A lower bound worked in full for MgSiH, (3e, 4o)

The model geometry is Cs, with these bond lengths in Å: Mg–Si 2.56; Si–H 1.55. Angle: H–Si–Mg 81°. H is the Coulomb Hamiltonian of 3 electrons in the 4 natural orbitals of a ²A″ CASSCF/def2-SVP solution, with 12 inner orbitals (10 a′, 2 a″) kept full.

Orbitals (Cs labels; main atomic weights):
1 (a′): σ(Mg–Si); Mg 3s 54%, Si 3p 32%
2 (a″): Si 3pπ
3 (a′): mixed; Si 3p 55%, Mg 3s 25%
4 (a″): Mg 3pπ

With E_pq = Σ_σ a†_pσ a_qσ, and leaving out the constant energy of the nuclei and inner orbitals, H = Σ h_pq E_pq + ½ Σ (pq|rs)(E_pq E_rs − δ_qr E_ps). The integrals below, rounded to whole millihartrees (mEh), define this finite model, whose lower bounds say nothing about the continuum. Those not related to them by permutation symmetry are zero.
h₁₁ = −742, h₂₂ = −709, h₃₃ = −639, h₄₄ = −513, h₁₃ = −73, h₂₄ = 17
(11|11) = 251, (22|22) = 320, (33|33) = 261, (44|44) = 254, (11|22) = 234, (11|33) = 250, (11|44) = 238, (22|33) = 233, (22|44) = 226, (33|44) = 230
(12|12) = 15, (13|13) = 82, (14|14) = 41, (23|23) = 10, (24|24) = 40, (34|34) = 17
(11|13) = 12, (11|24) = −6, (12|14) = 2, (12|23) = 8, (12|34) = −10, (13|22) = 65, (13|24) = −39, (13|33) = 10, (13|44) = −7, (14|23) = −5, (14|34) = −9, (22|24) = −45, (23|34) = −2, (24|33) = −10, (24|44) = 11

Enclose its lowest doublet energy E by a trial state and a certificate short enough to check.

Energy bounds are rounded outwards (lower ones down, upper ones up), and floors on eigenvalues and the certificate's constant are rounded down. Gaps come from the printed energies.

The determinant Φ with occupations |2100⟩ has E₀ = 2h₁₁ + h₂₂ + (11|11) + 2(11|22) − (12|12) = −1489. These orthogonal functions have its spin:
E₃₁²Φ/2, with coupling to Φ (13|13) = 82, lies −2h₁₁ + 2h₃₃ − (11|11) + (33|33) − 2(11|22) + 2(22|33) + (12|12) − (23|23) = 219 above it
E₃₁E₄₂Φ, with squared norm 2 and coupling to Φ 2(13|24) − (14|23) = −73
E₄₁²Φ/2, with coupling to Φ (14|14) = 41
E₃₂E₂₁Φ, with squared norm 2 and coupling to Φ h₁₃ + (11|13) + (12|23) + (13|22) = 12
On Φ and these, H − E₀ has the lower triangle [0; 82, 219; −73, −68, 732; 41, 17, 15, 420; 12, −14, −5, −9, 155]. The coefficients 1, −0.3, 0.07, −0.08, −0.07 give E ≤ −1489 − 38.0515/1.116 ≤ −1523.09. Full CI, which is numerically exact, gives E ≤ −1524.401, so the correlation energy E₀ − E is 35.401 mEh.

On 3 electrons, H is a sum over pairs of K = (h + h′)/2 + v, where h and h′ act on the pair's two electrons and v is their repulsion. A doublet has on average 1.5 singlet and 1.5 triplet pairs. Each costs at least K's lowest eigenvalue for its spin (the D condition). The normalized pair 11 has 2×(−742)/2 + 251 = −491.0, and 12 has (−742 − 709)/2 + 234 ± 15. Here are K's blocks, as rounded lower triangles, each with a floor on its eigenvalues that was proved by exact elimination.
Singlet 11, 13, 22, 24, 33, 44: [−491.0; −34.6, −358.5; 15.0, 11.3, −389.0; 2.8, −15.0, −51.6, −345.0; 82.0, −37.5, 10.0, −2.8, −378.0; 41.0, −12.7, 40.0, 27.6, 17.0, −259.0] ≥ −538.3
Singlet 12, 14, 23, 34: [−476.5; 4.5, −348.5; 36.5, −49.0, −431.0; −44.0, −52.5, −3.5, −329.0] ≥ −506.4
Triplet 12, 14, 23, 34: [−506.5; 0.5, −430.5; −20.5, 29.0, −451.0; −34.0, −34.5, −0.5, −363.0] ≥ −520.1
Triplet 13, 24: [−522.5; −5.0, −425.0] ≥ −522.8
So E ≥ −1.5×538.3 − 1.5×522.8 ≥ −1591.7, a gap of 190% of the correlation energy.

Holes give the Q condition. The full shell has the Fock elements F₁₁ = −742 + 251 + 2×234 − 15 + 2×250 − 82 + 2×238 − 41 = 815, F₂₂ = −709 + 320 + 2×234 − 15 + 2×233 − 10 + 2×226 − 40 = 932, F₃₃ = −639 + 261 + 2×250 − 82 + 2×233 − 10 + 2×230 − 17 = 939, F₄₄ = −513 + 254 + 2×238 − 41 + 2×226 − 40 + 2×230 − 17 = 1031, F₁₃ = 66 and F₂₄ = −49, and the energy tr(h + F) = 1114. Its 5 holes have −F for h and the same repulsion, and form 4 singlet and 6 triplet pairs.
Singlet 11, 13, 22, 24, 33, 44: [−156.5; −6.4, −106.5; 15.0, 11.3, −146.0; 2.8, −15.0, −46.3, −224.8; 82.0, −9.2, 10.0, −2.8, −208.5; 41.0, −12.7, 40.0, 32.9, 17.0, −261.5] ≥ −307.5
Singlet 12, 14, 23, 34: [−187.8; 8.3, −182.5; 56.5, −49.0, −224.8; −44.0, −32.5, 0.3, −245.5] ≥ −289.4
Triplet 12, 14, 23, 34: [−217.8; 4.3, −264.5; −40.5, 29.0, −244.8; −34.0, −14.5, −4.3, −279.5] ≥ −303.9
Triplet 13, 24: [−270.5; −5.0, −304.8] ≥ −305.6
So E ≥ 1114 − 4×307.5 − 6×305.6 = −1949.6, a gap of 1201%.

Subtracting squares first does better. Let γ_pq = ⟨E_pq⟩ and Γ_pq,rs = Σ_στ ⟨a†_pσ a†_qτ a_sτ a_rσ⟩ = Γ_qp,sr = Γ_rs,pq in a real state, so that ⟨H⟩ = Σ h_pq γ_pq + ½ Σ (pr|qs) Γ_pq,rs. ‖B‖² is ⟨B†B⟩ summed over any spin components, P†_pq = a†_p↑a†_q↓ + a†_q↑a†_p↓ (one term if p = q), and σ_pq = a†_p σ a_q with Pauli's matrices.
s₁ = ‖E₁₃ − 0.7E₂₄ + 0.38E₃₁ − 0.2E₄₂‖² = 0.1444γ₁₁ + 0.04γ₂₂ + γ₃₃ + 0.49γ₄₄ + 1.1444Γ₁₃,₃₁ + 0.53Γ₂₄,₄₂ + 0.76Γ₁₁,₃₃ − 0.932Γ₁₂,₃₄ − 1.552Γ₁₄,₃₂ + 0.28Γ₂₂,₄₄
s₂ = ‖E₂₂ + 0.96E₁₃ + 0.32E₃₁ − 0.95‖² = 0.9025 + 0.1024γ₁₁ − 0.9γ₂₂ + 0.9216γ₃₃ − 2.432γ₁₃ + 1.024Γ₁₃,₃₁ + Γ₂₂,₂₂ + 0.6144Γ₁₁,₃₃ + 2.56Γ₁₂,₃₂
s₃ = ‖σ₁₁ + 0.96σ₁₃ + 0.53σ₃₃ − 0.3σ₃₁‖² = 3.27γ₁₁ + 3.6075γ₃₃ + 4.806γ₁₃ − 3Γ₁₁,₁₁ − 3.0832Γ₁₃,₁₃ − 3.1316Γ₁₃,₃₁ − 0.8427Γ₃₃,₃₃ − 3.96Γ₁₁,₁₃ + 1.728Γ₁₁,₃₃ − 2.0988Γ₁₃,₃₃
s₄ = ‖E₁₂ − 0.89E₃₄ + 0.23E₃₂‖² = 1.0529γ₂₂ + 0.7921γ₄₄ − 0.4094γ₂₄ + Γ₁₂,₂₁ + 0.0529Γ₂₃,₃₂ + 0.7921Γ₃₄,₄₃ + 0.46Γ₁₂,₂₃ − 1.78Γ₁₄,₂₃ − 0.4094Γ₂₃,₃₄
s₅ = ‖P†₂₂ + 0.94P†₁₁ + 0.28P†₃₃‖² = 1.962 − 0.8836γ₁₁ − γ₂₂ − 0.0784γ₃₃ + 0.4418Γ₁₁,₁₁ + 0.5Γ₂₂,₂₂ + 0.0392Γ₃₃,₃₃ + 0.94Γ₁₁,₂₂ + 0.2632Γ₁₁,₃₃ + 0.28Γ₂₂,₃₃
s₆ = ‖σ₁₄ + 0.13σ₃₂ − 0.12σ₄₁‖² = 0.0432γ₁₁ + 0.0507γ₂₂ + 3γ₄₄ − 2.0288Γ₁₄,₁₄ − 1.0144Γ₁₄,₄₁ − 0.0338Γ₂₃,₂₃ − 0.0169Γ₂₃,₃₂ + 0.72Γ₁₁,₄₄ − 0.52Γ₁₂,₃₄ − 0.26Γ₁₂,₄₃ + 0.0624Γ₁₃,₂₄ + 0.0312Γ₁₃,₄₂

In ⟨H⟩ − 57.8s₁ − 29s₂ − 4s₃ − 16.8s₄ − 9s₅ − 27.3s₆, these coefficients change:
constant: −0.9025×29 − 1.962×9 ≥ −43.84
γ₁₁: −742 − 0.1444×57.8 − 0.1024×29 − 3.27×4 + 0.8836×9 − 0.0432×27.3 ≈ −759.62
γ₂₂: −709 − 0.04×57.8 + 0.9×29 − 1.0529×16.8 + 9 − 0.0507×27.3 ≈ −695.28
γ₃₃: −639 − 57.8 − 0.9216×29 − 3.6075×4 + 0.0784×9 ≈ −737.25
γ₄₄: −513 − 0.49×57.8 − 0.7921×16.8 − 3×27.3 ≈ −636.53
γ₁₃: −146 + 2.432×29 − 4.806×4 ≈ −94.7
γ₂₄: 34 + 0.4094×16.8 ≈ 40.88
Γ₁₁,₁₁: 125.5 + 3×4 − 0.4418×9 ≈ 133.52
Γ₁₂,₂₁: 15 − 16.8 = −1.8
Γ₁₃,₁₃: 250 + 3.0832×4 ≈ 262.33
Γ₁₃,₃₁: 82 − 1.1444×57.8 − 1.024×29 + 3.1316×4 ≈ −1.32
Γ₁₄,₁₄: 238 + 2.0288×27.3 ≈ 293.39
Γ₁₄,₄₁: 41 + 1.0144×27.3 ≈ 68.69
Γ₂₂,₂₂: 160 − 29 − 0.5×9 = 126.5
Γ₂₃,₂₃: 233 + 0.0338×27.3 ≈ 233.92
Γ₂₃,₃₂: 10 − 0.0529×16.8 + 0.0169×27.3 ≈ 9.57
Γ₂₄,₄₂: 40 − 0.53×57.8 ≈ 9.37
Γ₃₃,₃₃: 130.5 + 0.8427×4 − 0.0392×9 ≈ 133.52
Γ₃₄,₄₃: 17 − 0.7921×16.8 ≈ 3.69
Γ₁₁,₁₃: 24 + 3.96×4 = 39.84
Γ₁₁,₂₂: 15 − 0.94×9 = 6.54
Γ₁₁,₃₃: 82 − 0.76×57.8 − 0.6144×29 − 1.728×4 − 0.2632×9 ≈ 10.97
Γ₁₁,₄₄: 41 − 0.72×27.3 ≈ 21.34
Γ₁₂,₂₃: 16 − 0.46×16.8 ≈ 8.27
Γ₁₂,₃₂: 130 − 2.56×29 = 55.76
Γ₁₂,₃₄: −78 + 0.932×57.8 + 0.52×27.3 ≈ −9.93
Γ₁₂,₄₃: −10 + 0.26×27.3 ≈ −2.9
Γ₁₃,₂₄: −20 − 0.0624×27.3 ≈ −21.7
Γ₁₃,₃₃: 20 + 2.0988×4 ≈ 28.4
Γ₁₃,₄₂: −10 − 0.0312×27.3 ≈ −10.85
Γ₁₄,₂₃: −20 + 1.78×16.8 ≈ 9.9
Γ₁₄,₃₂: −78 + 1.552×57.8 ≈ 11.71
Γ₂₂,₃₃: 10 − 0.28×9 = 7.48
Γ₂₂,₄₄: 40 − 0.28×57.8 ≈ 23.82
Γ₂₃,₃₄: −4 + 0.4094×16.8 ≈ 2.88
Sharing each, unrounded, among its equal moments gives new integrals, and a new K.
Singlet 11, 13, 22, 24, 33, 44: [−492.58; −5.31, −487.42; 6.54, 11.31, −442.28; 2.83, −16.28, −49.19, −430.54; 10.97, −13.40, 7.48, −2.83, −470.21; 21.34, −12.73, 23.82, 30.01, 17.00, −382.53] ≥ −499.04
Singlet 12, 14, 23, 34: [−495.25; 6.22, −336.00; 8.34, 10.80, −472.77; −6.42, −39.67, 1.66, −453.20] ≥ −499.05
Triplet 12, 14, 23, 34: [−491.65; 2.22, −473.38; −0.07, −0.90, −491.92; −3.52, −21.67, 1.22, −460.58] ≥ −492.09
Triplet 13, 24: [−484.79; −5.43, −449.27] ≥ −485.61
So E ≥ −43.84 − 1.5×499.05 − 1.5×492.09 = −1530.55, a gap of 17%, and with the short trial state −1530.55 ≤ E ≤ −1523.09.

What each square buys, with the weights optimized afresh each time:
square | E ≥ with those up to it | E ≥ with all but it
s₁ | −1574.4 | −1581.1
s₂ | −1554.0 | −1552.0
s₃ | −1535.5 | −1541.0
s₄ | −1533.7 | −1534.4
s₅ | −1532.3 | −1533.5
s₆ | −1530.4 | −1532.3

A semidefinite program over all squares of aa, a†a† and a†a (DQG) certifies −1527.22 (a gap of 8.0%, in 0.05 s). Adding T1 and T2′, the sums of two squares of cubic operators whose three-electron terms cancel, gives −1524.530 (a gap of 0.36%, in 0.2 s).